A Delsarte–Yudin test of the axes through a cyclic code of length 24 and dimension 4 over GF(3) as a ground state of 1/r⁶ on ℝP⁴⁷

N = 81 undirected axes in ℝ⁴⁸ act as classical particles. Two at an angle θ have the distance r = sin θ. The energy E sums 1/r⁶ over all 3240 pairs, and E₀ is its minimum. The candidate is the axes through the sequences of length 24 over GF(3) that obey the linear recurrence with characteristic polynomial z⁴ + z³ + z² + 2, with each symbol replaced by a vertex of an equilateral triangle centred at 0 and the whole vector normalized.

Bounds are rounded outwards (lower ones down, upper ones up). Unlike other decimals, differences from a bound (also as percentages) use its printed value, and shares of the slack are rounded so that they add up.

Words that differ in w places have the inner product 1 − (1/16)w. The code is linear, and listing it gives each word's partners as 16 at w = 15, 54 at w = 16, 8 at w = 18, 2 at w = 24. For axes these inner products are squared.

With t = cos²θ, a pair has f(t) = 1/(1 − t)³. The zonal polynomials of ℝP⁴⁷ are P₁ = (48t − 1)/47, P₂ = (2600t² − 300t + 3)/2303, P₃ = (52416t³ − 14040t² + 780t − 5)/39151, … Decimals are calculated from unrounded values, and then rounded.
t | partners n | f | P₁ | P₂ | P₃
0 | 54 | 1 | −1/47 | 3/2303 | −5/39151
1/256 | 16 | 1.01181 | −13/752 | 0.00081103 | −5.5279×10⁻⁵
1/64 | 8 | 262144/250047 | −1/188 | −11/24064 | 331/3272704
1/4 | 2 | 64/27 | 11/47 | 181/4606 | 263/78302
So E/N = ½ Σ n f = 41.6584. The candidate's structure factors S_k = 1 + Σ n P_k are S₁ = 0, S₂ = 1.1583, S₃ = 0.99975, so it's a 1-design. Any configuration's S_k are sums of squares, and for h = Σ c_k P_k,
2E/N = 81c₀ − h(1) + Σ n (f − h) + Σ_(k≥1) c_k S_k.
A bound needs h ≤ f and c₁, c₂, … ≥ 0.

Interpolating f at its own 0, 1/256, 1/256, 1/64, 1/64, 1/4, 1/4 gives Newton coefficients 1, 3.02359, 6.07882, 10.3604, 15.8498, 32.9171, 62.8888, and h = 1.07151 + 3.82654 P₁ + 9.00831 P₂ + 17.3679 P₃ + 28.2055 P₄ + 33.5508 P₅ + 19.8037 P₆. It proves E₀/N ≥ −13.03, and misses the candidate by (c₂S₂ + c₃S₃ + c₄S₄ + c₅S₅ + c₆S₆)/2 ≈ 54.7.

With S₁ = 0 the 80 partners have the mean t = 11/1280, so Jensen's inequality suggests a tangent nearby. At t = 1/100, f = 1.03061 and f′ = 3.12306, so the tangent is h = 1.06444 + 3.058 P₁. The slack f − h = (10000/32019867)(t − 1/100)²(19867 − 26600t + 10000t²)/(1 − t)³ is nonnegative on [0, 1). Hence E₀/N ≥ (81c₀ − h(1))/2 ≈ (81 × 1.06444 − 4.12244)/2, and
41.048 ≤ E₀/N ≤ 41.659.

These bounds differ by 0.611, which is 51% of the 1.20 saved over random positions. Of the slack, 2.8% comes from t = 0, 0.3% from t = 1/256, 0.1% from t = 1/64 and 96.8% from t = 1/4. The candidate is not a ground state: numerical descent reaches a verified E/N ≤ 41.052, which is below the candidate's E/N by 0.606, or 99% of the gap. So 41.048 ≤ E₀/N ≤ 41.052.